From DQG towards DQG+T1+T2, one inequality at a time: HSeO with O–Se–H at 75°, (5e, 5o)

The model geometry is Cs, with these bond lengths in Å: Se–O 1.67; Se–H 1.50. Angle: H–Se–O 102°. From there the angle O–Se–H is set to 75°. H is the Coulomb Hamiltonian of 5 electrons in the 5 natural orbitals of a ²A″ CASSCF/cc-pVDZ solution, with 19 inner orbitals (14 a′, 5 a″) kept full. This finite model is defined by its integrals in double precision, and its lower bounds say nothing about the continuum.

Orbitals (Cs labels; main atomic weights):
1 (a′): σ(Se–O); O 2p 51%, Se 4p 41%
2 (a′): σ(Se–H); Se 4p 46%, H 1s 37%
3 (a″): π*(Se–O); O 2p 84%, Se 4p 15%
4 (a′): σ*(Se–H); Se 4p 51%, H 1s 36%
5 (a′): σ*(Se–O, Se–H); Se 4p 42%, O 2p 19%, H 1s 15%

The determinant Φ with occupations |22100⟩ and unpaired spins up lies at −2475.1560 hartree. E is H's lowest doublet eigenvalue, in millihartree (mEh) from there, and −E will be called the correlation energy. Starting from the DQG lower bound, how much does each short violated inequality of type T1 or T2 buy?

Energy bounds are rounded outwards (lower ones down, upper ones up). The gaps and percentages that follow come from the printed numbers.

⟨H⟩ is linear in the one- and two-electron density matrices (the moments), so its minimum under conditions that every state obeys is a lower bound, here certified in interval arithmetic. The minimizing moments are called the optimum. With annihilators a, occupations n = a†a and their total N, ⟨B†B⟩ ≥ 0 for any linear combination B of monomials aa (D), a†a† (Q) or a†a (G). For aaa (T1) or a†aa (T2), the three-electron terms cancel in ⟨B†B + BB†⟩ ≥ 0. With S_z = S = 1/2, the sum rules are ⟨X(N↑ − 3)⟩ = ⟨X(N↓ − 2)⟩ = ⟨XS₊⟩ = 0 for X = 1 or a†a.

Full CI (35 ²A″ functions) gives a state Ψ with the leading weights |22100⟩ 0.965, |20120⟩ 0.011, |11111⟩ 0.0079, |02102⟩ 0.0059, |02111⟩ 0.0016, |02120⟩ 0.0016 and occupations 1.970, 1.961, 1.000, 0.040, 0.029. Ψ proves E ≤ −43.3242 and is numerically exact, so a lower bound's gap to that is its own slack. DQG gives E ≥ −44.180, a gap of 2.0% of the correlation energy, and DQG+T1+T2 gives E ≥ −43.3251 (0.0021%, in 0.6 s). Each step below finds a few monomials that expose a violation in the last optimum, imposes the condition on all their combinations (a small block of its matrix), and minimizes again. Progress is given as a share of the way from DQG to DQG+T1+T2. Moments are uncertified, and those of the DQG optimum include the occupations 1.970, 1.959, 1.000, 0.041, 0.030.

Step 1. The optimum violates T1 on orbitals 1 [σ(Se–O)], 2 [σ(Se–H)], 4 [σ*(Se–H)] and 5 [σ*(Se–O, Se–H)]. Take B₁ = a₄↓a₄↑a₁↑, B₂ = a₅↑a₄↓a₂↑ and B₃ = a₄↓a₄↑a₂↑ (braces are anticommutators).
rounded mean of | Ψ | DQG
{B₁†, B₁} = n₁↑n₄↑n₄↓ + (1−n₁↑)(1−n₄↑)(1−n₄↓) = 1 − n₁↑ − n₄↑ − n₄↓ + n₁↑n₄↑ + n₁↑n₄↓ + n₄↑n₄↓ | 0.0183 | 0.0205
{B₂†, B₂} = n₂↑n₄↓n₅↑ + (1−n₂↑)(1−n₄↓)(1−n₅↑) | 0.0059 | 0.0035
{B₃†, B₃} = n₂↑n₄↑n₄↓ + (1−n₂↑)(1−n₄↑)(1−n₄↓) | 0.0040 | 0.0031
{B₁†, B₂} = −[n₄↓ + (1−n₄↓)]a†₁↑a†₄↑a₅↑a₂↑ = −a†₁↑a†₄↑a₅↑a₂↑ | 0.0076 | 0.0085
{B₁†, B₃} = [n₄↑n₄↓ − (1−n₄↑)(1−n₄↓)]a†₁↑a₂↑ = −(1 − n₄↑ − n₄↓)a†₁↑a₂↑ | 0.0055 | 0.0039
{B₂†, B₃} = −[n₂↑n₄↓ − (1−n₂↑)(1−n₄↓)]a†₅↑a₄↑ = (1 − n₂↑ − n₄↓)a†₅↑a₄↑ | −0.0001 | −0.0005
For B = B₁ − 2B₂ − B₃, the last column gives ⟨B†B + BB†⟩ = 0.0205 + 4×0.0035 + 0.0031 − 4×0.0085 − 2×0.0039 − 4×0.0005 = −0.0062, against 0.0041 in Ψ. Then E ≥ −44.074, up by 0.106, and 12% of the way.

Step 2. The optimum violates T1 on orbitals 1 [σ(Se–O)], 2 [σ(Se–H)], 4 [σ*(Se–H)] and 5 [σ*(Se–O, Se–H)]. Take B₁ = a₄↓a₁↓a₁↑, B₂ = a₅↓a₂↑a₁↓ and B₃ = a₄↓a₂↑a₁↓.
rounded mean of | Ψ | after step 1
{B₁†, B₁} = n₁↑n₁↓n₄↓ + (1−n₁↑)(1−n₁↓)(1−n₄↓) = 1 − n₁↑ − n₁↓ − n₄↓ + n₁↑n₁↓ + n₁↑n₄↓ + n₁↓n₄↓ | 0.0187 | 0.0196
{B₂†, B₂} = n₁↓n₂↑n₅↓ + (1−n₁↓)(1−n₂↑)(1−n₅↓) | 0.0043 | 0.0030
{B₃†, B₃} = n₁↓n₂↑n₄↓ + (1−n₁↓)(1−n₂↑)(1−n₄↓) | 0.0053 | 0.0029
{B₁†, B₂} = −[n₁↓ + (1−n₁↓)]a†₁↑a†₄↓a₅↓a₂↑ = −a†₁↑a†₄↓a₅↓a₂↑ | 0.0065 | 0.0081
{B₁†, B₃} = −[n₁↓n₄↓ − (1−n₁↓)(1−n₄↓)]a†₁↑a₂↑ = (1 − n₁↓ − n₄↓)a†₁↑a₂↑ | −0.0063 | −0.0042
{B₂†, B₃} = [n₁↓n₂↑ − (1−n₁↓)(1−n₂↑)]a†₅↓a₄↓ = −(1 − n₁↓ − n₂↑)a†₅↓a₄↓ | 0.0002 | 0.0004
For B = B₁ − 2B₂ + B₃, the last column gives ⟨B†B + BB†⟩ = 0.0196 + 4×0.0030 + 0.0029 − 4×0.0081 − 2×0.0042 − 4×0.0004 = −0.0079, against 0.0018 in Ψ. Then E ≥ −44.040, up by 0.034, and 16% of the way.

Step 3. The optimum violates T1 on orbitals 1 [σ(Se–O)], 2 [σ(Se–H)] and 5 [σ*(Se–O, Se–H)]. For B = a₅↑a₂↓a₁↓, {B†, B} = n₁↓n₂↓n₅↑ + (1−n₁↓)(1−n₂↓)(1−n₅↑) = 1 − n₁↓ − n₂↓ − n₅↑ + n₁↓n₂↓ + n₁↓n₅↑ + n₂↓n₅↑ has the mean 0.0003 in Ψ, but −0.0010 in that optimum. Then E ≥ −44.030, up by 0.010, and 18% of the way.

Step 4. The optimum violates T2 on orbitals 4 [σ*(Se–H)] and 5 [σ*(Se–O, Se–H)]. Take B₁ = a†₄↑a₅↓a₄↓ and B₂ = a†₅↑a₅↓a₄↓.
rounded mean of | Ψ | after step 3
{B₁†, B₁} = (1−n₄↑)n₄↓n₅↓ + n₄↑(1−n₄↓)(1−n₅↓) = n₄↑ − n₄↑n₄↓ − n₄↑n₅↓ + n₄↓n₅↓ | 0.0006 | 0.0009
{B₂†, B₂} = n₄↓(1−n₅↑)n₅↓ + (1−n₄↓)n₅↑(1−n₅↓) | 0.0012 | 0.0002
{B₁†, B₂} = −[n₄↓n₅↓ − (1−n₄↓)(1−n₅↓)]a†₅↑a₄↑ = (1 − n₄↓ − n₅↓)a†₅↑a₄↑ | 0.0007 | 0.0014
In the last column the cross term's size exceeds the Cauchy–Schwarz limit √(0.0009×0.0002) = 0.0004. For B = B₁ − B₂, ⟨B†B + BB†⟩ = 0.0009 + 0.0002 − 2×0.0014 = −0.0017, against 0.0004 in Ψ. Then E ≥ −44.008, up by 0.022, and 20% of the way.

Step 5. The optimum violates T1 on orbitals 1 [σ(Se–O)], 2 [σ(Se–H)], 4 [σ*(Se–H)] and 5 [σ*(Se–O, Se–H)]. Take B₁ = a₅↓a₂↓a₂↑, B₂ = a₅↓a₂↓a₁↑ and B₃ = a₄↓a₂↓a₁↑.
rounded mean of | Ψ | after step 4
{B₁†, B₁} = n₂↑n₂↓n₅↓ + (1−n₂↑)(1−n₂↓)(1−n₅↓) = 1 − n₂↑ − n₂↓ − n₅↓ + n₂↑n₂↓ + n₂↑n₅↓ + n₂↓n₅↓ | 0.0189 | 0.0201
{B₂†, B₂} = n₁↑n₂↓n₅↓ + (1−n₁↑)(1−n₂↓)(1−n₅↓) | 0.0055 | 0.0035
{B₃†, B₃} = n₁↑n₂↓n₄↓ + (1−n₁↑)(1−n₂↓)(1−n₄↓) | 0.0043 | 0.0029
{B₁†, B₂} = [n₂↓n₅↓ − (1−n₂↓)(1−n₅↓)]a†₂↑a₁↑ = −(1 − n₂↓ − n₅↓)a†₂↑a₁↑ | −0.0063 | −0.0044
{B₁†, B₃} = [n₂↓ + (1−n₂↓)]a†₂↑a†₅↓a₄↓a₁↑ = a†₂↑a†₅↓a₄↓a₁↑ | −0.0065 | −0.0080
{B₂†, B₃} = [n₁↑n₂↓ − (1−n₁↑)(1−n₂↓)]a†₅↓a₄↓ = −(1 − n₁↑ − n₂↓)a†₅↓a₄↓ | −0.0001 | −0.0003
For B = B₁ + B₂ + 2B₃, the last column gives ⟨B†B + BB†⟩ = 0.0201 + 0.0035 + 4×0.0029 − 2×0.0044 − 4×0.0080 − 4×0.0003 = −0.0068, against 0.0026 in Ψ. Then E ≥ −43.972, up by 0.036, and 24% of the way.

Step 6. The optimum violates T1 on orbitals 2 [σ(Se–H)] and 3 [π*(Se–O)]. For B = a₃↓a₃↑a₂↑, {B†, B} = n₂↑n₃↑n₃↓ + (1−n₂↑)(1−n₃↑)(1−n₃↓) = 1 − n₂↑ − n₃↑ − n₃↓ + n₂↑n₃↑ + n₂↑n₃↓ + n₃↑n₃↓ has the rounded mean 0.0000 in Ψ, but −0.0006 in that optimum. Then E ≥ −43.955, up by 0.017, and 26% of the way.

Step 7. The optimum violates T1 on orbitals 2 [σ(Se–H)], 4 [σ*(Se–H)] and 5 [σ*(Se–O, Se–H)]. Take B₁ = a₅↓a₅↑a₂↑, B₂ = a₅↑a₄↓a₂↑ and B₃ = a₄↓a₄↑a₂↑.
rounded mean of | Ψ | after step 6
{B₁†, B₁} = n₂↑n₅↑n₅↓ + (1−n₂↑)(1−n₅↑)(1−n₅↓) = 1 − n₂↑ − n₅↑ − n₅↓ + n₂↑n₅↑ + n₂↑n₅↓ + n₅↑n₅↓ | 0.0181 | 0.0189
{B₂†, B₂} = n₂↑n₄↓n₅↑ + (1−n₂↑)(1−n₄↓)(1−n₅↑) | 0.0059 | 0.0043
{B₃†, B₃} = n₂↑n₄↑n₄↓ + (1−n₂↑)(1−n₄↑)(1−n₄↓) | 0.0040 | 0.0030
{B₁†, B₂} = −[n₂↑n₅↑ − (1−n₂↑)(1−n₅↑)]a†₅↓a₄↓ = (1 − n₂↑ − n₅↑)a†₅↓a₄↓ | −0.0068 | −0.0051
{B₁†, B₃} = [n₂↑ + (1−n₂↑)]a†₅↑a†₅↓a₄↓a₄↑ = a†₅↑a†₅↓a₄↓a₄↑ | 0.0063 | 0.0075
{B₂†, B₃} = −[n₂↑n₄↓ − (1−n₂↑)(1−n₄↓)]a†₅↑a₄↑ = (1 − n₂↑ − n₄↓)a†₅↑a₄↑ | −0.0001 | 0.0002
For B = B₁ + B₂ − 2B₃, the last column gives ⟨B†B + BB†⟩ = 0.0189 + 0.0043 + 4×0.0030 − 2×0.0051 − 4×0.0075 − 4×0.0002 = −0.0058, against 0.0016 in Ψ. Then E ≥ −43.916, up by 0.039, and 31% of the way.

Step 8. The optimum violates T1 on orbitals 1 [σ(Se–O)], 2 [σ(Se–H)], 4 [σ*(Se–H)] and 5 [σ*(Se–O, Se–H)]. Take B₁ = a₅↑a₂↓a₂↑, B₂ = a₄↑a₂↓a₂↑ and B₃ = a₅↑a₁↓a₁↑, with {B₂†, B₃} = 0.
rounded mean of | Ψ | after step 7
{B₁†, B₁} = n₂↑n₂↓n₅↑ + (1−n₂↑)(1−n₂↓)(1−n₅↑) = 1 − n₂↑ − n₂↓ − n₅↑ + n₂↑n₂↓ + n₂↑n₅↑ + n₂↓n₅↑ | 0.01952 | 0.01899
{B₂†, B₂} = n₂↑n₂↓n₄↑ + (1−n₂↑)(1−n₂↓)(1−n₄↑) | 0.00490 | 0.00364
{B₃†, B₃} = n₁↑n₁↓n₅↑ + (1−n₁↑)(1−n₁↓)(1−n₅↑) | 0.00482 | 0.00358
{B₁†, B₂} = [n₂↑n₂↓ − (1−n₂↑)(1−n₂↓)]a†₅↑a₄↑ = −(1 − n₂↑ − n₂↓)a†₅↑a₄↑ | 0.00754 | 0.00574
{B₁†, B₃} = [n₅↑ + (1−n₅↑)]a†₂↑a†₂↓a₁↓a₁↑ = a†₂↑a†₂↓a₁↓a₁↑ | 0.00571 | 0.00712
For B = B₁ − 2B₂ − 2B₃, the last column gives ⟨B†B + BB†⟩ = 0.01899 + 4×0.00364 + 4×0.00358 − 4×0.00574 − 4×0.00712 = −0.00357, against 0.00540 in Ψ. Then E ≥ −43.887, up by 0.029, and 34% of the way.

Some later steps, taken in the same way:
step | type | the block's lowest eigenvalue | E ≥ | of the way | gap over −E
10 | T2 | −0.00033 | −43.858 | 38% | 1.2%
15 | T2 | −0.00015 | −43.809 | 43% | 1.1%
20 | T1 | −0.00024 | −43.784 | 46% | 1.1%
30 | T1 | −0.000083 | −43.747 | 51% | 0.98%
40 | T1 | −0.000054 | −43.732 | 52% | 0.94%

At step 10, withdrawing the block of step 1, 2, 3, 4, 5, 6, 7 or 8 would cost 0.044, 0.073, under 0.001, 0.010, 0.003, 0.011, 0.042 or 0.028 mEh. After step 40, the whole matrices still have an eigenvalue of −0.00069 in T1 and −0.0012 in T2.